A sum of squares for a multi-spin Ising model in a transverse field on an infinite ladder with crossed diagonals

Each site has a spin ½ with Pauli matrices X, Y, Z, and a string is a product of these. H is the sum of h over all shifts of the site numbers by multiples of 2. Enclose the ground-state energy per cell, e₀, for
  h = −Z₁Z₂Z₃ − Z₁Z₂Z₄ − Z₁Z₃Z₄ − Z₂Z₃Z₄ − 2X₁ − 2X₂

Bounds are rounded outwards (lower ones down, upper ones up). Unless stated otherwise, percentages come from the rounded numbers as printed.

Giving each term its own lowest eigenvalue, e₀ ≥ −8. The aim is to write the energy as a constant plus squares A†A, whose means cannot be negative. H is unchanged by shifts. Average the ground state over them, and write ≃ between operators that then have equal means. In A†A, two strings with real coefficients leave a cross term only if they commute, and a relative factor i reverses that. Take
  A₁ = 9 − 2Z₁Z₃Z₄ − 2Z₂Z₃Z₄ − 7X₃ − Z₁Z₃ − Z₂Z₃ − Z₁Z₂Z₃Z₅
    A₁² = 141 − 36Z₁Z₃Z₄ − 36Z₂Z₃Z₄ − 126X₃ − 18Z₁Z₃ − 18Z₂Z₃ − 18Z₁Z₂Z₃Z₅ + 10Z₁Z₂ + 8Z₄ + 8Z₁Z₂Z₄ + 4Z₂Z₄Z₅ + 4Z₁Z₄Z₅ + 2Z₂Z₅ + 2Z₁Z₅ ≃ 141 − 36Z₁Z₃Z₄ − 36Z₂Z₃Z₄ − 126X₁ − 18Z₁Z₃ − 18Z₂Z₃ − 18Z₁Z₂Z₃Z₅ + 10Z₁Z₂ + 8Z₂ + 8Z₁Z₂Z₄ + 4Z₂Z₄Z₅ + 4Z₁Z₄Z₅ + 2Z₂Z₅ + 2Z₁Z₅
  A₂ = 10 − 3Z₁Z₂Z₄ − 2Z₁Z₃Z₄ − 2Z₂Z₃Z₄ − 2Z₃Z₄Z₅ − 6X₄
    A₂² = 157 − 60Z₁Z₂Z₄ − 40Z₁Z₃Z₄ − 40Z₂Z₃Z₄ − 40Z₃Z₄Z₅ − 120X₄ + 12Z₂Z₃ + 12Z₁Z₃ + 12Z₁Z₂Z₃Z₅ + 8Z₁Z₂ + 8Z₁Z₅ + 8Z₂Z₅ ≃ 157 − 60Z₁Z₂Z₄ − 40Z₁Z₃Z₄ − 40Z₂Z₃Z₄ − 40Z₁Z₂Z₃ − 120X₂ + 12Z₂Z₃ + 12Z₁Z₃ + 12Z₁Z₂Z₃Z₅ + 8Z₁Z₂ + 8Z₁Z₅ + 8Z₂Z₅
  A₃ = 5 − 2Z₃Z₄Z₅ − 3X₅ − Z₁Z₅ − Z₂Z₅
    A₃² = 40 − 20Z₃Z₄Z₅ − 30X₅ − 10Z₁Z₅ − 10Z₂Z₅ + 4Z₁Z₃Z₄ + 4Z₂Z₃Z₄ + 2Z₁Z₂ ≃ 40 − 20Z₁Z₂Z₃ − 30X₁ − 10Z₁Z₅ − 10Z₂Z₅ + 4Z₁Z₃Z₄ + 4Z₂Z₃Z₄ + 2Z₁Z₂
Let W = 2A₁² + 3A₂² + 3A₃², and compare it with the energy term by term:
operator | coefficient in W | in 180h
Z₁Z₂Z₃ | 3·(−40) + 3·(−20) = −180 | −180
Z₁Z₂Z₄ | 2·8 + 3·(−60) = −164 | −180
Z₁Z₃Z₄ | 2·(−36) + 3·(−40) + 3·4 = −180 | −180
Z₂Z₃Z₄ | 2·(−36) + 3·(−40) + 3·4 = −180 | −180
X₁ | 2·(−126) + 3·(−30) = −342 | −360
X₂ | 3·(−120) = −360 | −360
Z₁Z₃ | 2·(−18) + 3·12 = 0 | 0
Z₂Z₃ | 2·(−18) + 3·12 = 0 | 0
Z₁Z₂Z₃Z₅ | 2·(−18) + 3·12 = 0 | 0
Z₁Z₂ | 2·10 + 3·8 + 3·2 = 50 | 0
Z₂ | 2·8 = 16 | 0
Z₂Z₄Z₅ | 2·4 = 8 | 0
Z₁Z₄Z₅ | 2·4 = 8 | 0
Z₂Z₅ | 2·2 + 3·8 + 3·(−10) = −2 | 0
Z₁Z₅ | 2·2 + 3·8 + 3·(−10) = −2 | 0
1 | 2·141 + 3·157 + 3·40 = 873 | 0
So 180h ≃ W − 873 − 16Z₁Z₂Z₄ − 18X₁ − 50Z₁Z₂ − 16Z₂ − 8Z₂Z₄Z₅ − 8Z₁Z₄Z₅ + 2Z₂Z₅ + 2Z₁Z₅. As ⟨W⟩ ≥ 0 and no string's mean exceeds 1 in size, e₀ ≥ (−873 − 16 − 18 − 50 − 16 − 8 − 8 − 2 − 2)/180 = −331/60 ≥ −5.5167.

For an upper bound, take the state (unnormalized, with Z = 1 on ↑), repeated every two sites:
  6|↑↑⟩ + |↑↓⟩ + |↓↑⟩ on sites 2 and 3, with ⟨X₂⟩ = ⟨X₃⟩ = 6/19, ⟨Z₂⟩ = ⟨Z₃⟩ = 18/19, ⟨Z₂Z₃⟩ = 17/19
A term's mean is the product of its parts' means in the blocks. This gives ⟨h⟩ = −(18/19)·(17/19) − (18/19)·(18/19)·(18/19) − (18/19)·(18/19)·(18/19) − (17/19)·(18/19) − 2·(6/19) − 2·(6/19) ≤ −4.6589.

Hence −5.5167 ≤ e₀ ≤ −4.6589, a gap of 18% of the trial energy's depth below the spectrum's mean (at 0). A ring of 12 sites gives −4.748 (uncertified). Of the unrounded lower bound's slack in that ring, in shares rounded to add up, the squares in turn hold 31%, 34%, 9%, and the leftover terms 26%.